Three proposed lower bounds for masses 3, 1 and 4 and charges −1, −1 and 5/4

In the 3D continuum (ħ = 1), three particles with masses 3, 1 and 4 and charges −1, −1 and 5/4 have
H = p₁²/6 + p₂²/2 + p₃²/8 + 1/r₁₂ − 5/(4r₁₃) − 5/(4r₂₃).
E is the bottom of the spectrum at zero total momentum.
Test these claims.
(a) p₃² = (p₁ + p₂)² ≤ 2p₁² + 2p₂² decouples the particles, with masses 1.2 and 2/3. Dropping the repulsion, E ≥ −1.2·(5/4)²/2 − (2/3)·(5/4)²/2.
(b) With reduced masses 12/7 and 0.8, the cross term p₁·p₂ vanishes for s orbitals and the repulsion is positive, so E ≥ −75/56 − 5/8.
(c) Particle 1 has at least −75/56, and screens particle 2's attraction from 5/4 to 1/4, so E ≥ −75/56 − 0.8·(1/4)²/2.

Final and intermediate bounds are rounded outwards (lower ones down, upper ones up) unless marked otherwise, with their coefficients rounded in the safe direction and the masses around a fixed centre up. The gap comes from the printed bounds.

1. A trial state. Any state's mean energy bounds E from above. Put r₁₂ = x + y, r₁₃ = x + z, r₂₃ = y + z, with volume r₁₂r₁₃r₂₃ dx dy dz. For the weight exp(−αx − βy − γz), let Π = αβγ. In units of 1/Π³, the overlap (the integral of 1) is 2(α + β + γ)(αβ + αγ + βγ) − 4Π, and the integral of 1/r₁₂ is 2α²β² + (α + β + γ)Π. By parts, ψ = e^(−F) has ⟨p²⟩ = ⟨∇²F⟩/2. Take ψ = exp(−7r₁₃/2 − r₂₃/2).
ψ² has (α, β, γ) = (7, 1, 8), Π = 56 and overlap 2·16·71 − 4·56 = 2048. 1/r₁₂ gives 2·7² + 896 = 994, 1/r₁₃ gives 2·56² + 896 = 7168 and 1/r₂₃ gives 2·8² + 896 = 1024.
Then p₁² gives (7/2)·7168 = 25088, p₂² gives (1/2)·1024 = 512 and p₃² gives (7/2)·7168 + (1/2)·1024 = 25600. The kinetic energy is (1/6)·25088 + (1/2)·512 + (1/8)·25600 = 22912/3 and the net attraction is −994 + (5/4)·7168 + (5/4)·1024 = 9246.
Multiplying the exponents by λ gives ⟨H⟩ ≤ 3.7292λ² − 4.5146λ. At λ ≈ 0.6053, E ≤ −4.5146²/(4·3.7292) ≤ −1.366.

2. A bound that holds. Since p₃² = (p₁ + p₂)² = 0.6p₁² − 3p₂²/2 + (5/2)(0.4p₁ + p₂)², the kinetic energy is at least that of masses 2.07 and 1.6 around a fixed centre. Without 1/r₁₂ the ground state is exp(−2.5875r₁₃ − 2r₂₃), at −207/128 − 5/4 = −367/128, and the next level is 15/16 higher. The bare ground state has ⟨r₁₂⟩ = 3/5.175 + 3/4 − (3·2.5875² + 7·2.5875·2 + 3·2²)/(2·4.5875³) ≤ 0.9760, so by Cauchy–Schwarz 1/r₁₂ is at least 1/0.9760 times its projector. That lifts this one state and leaves the next level where it is.
E ≥ −367/128 + min(1/0.9760, 15/16) = −247/128 ≥ −1.930.

3. The claims.
(a) comes to about −1.458, which the bounds here don't decide. The argument fails. That raises the kinetic energy, where a lower bound has to lower it.
(b) comes to −1.964 (rounded up). That's true, as E ≥ −1.930, but the argument fails. The term (1/4)p₁·p₂ takes both signs, and a correlated state can make it negative.
(c) comes to −1.365 (rounded down), and is false: the trial state lies at least 0.001 below it. By Newton's theorem 1/r₂₃ is the most that a spherical cloud can repel, so this is an upper bound.

Result: −1.930 ≤ E ≤ −1.366. The gap is 41.3% of the trial state's total binding, 1.366.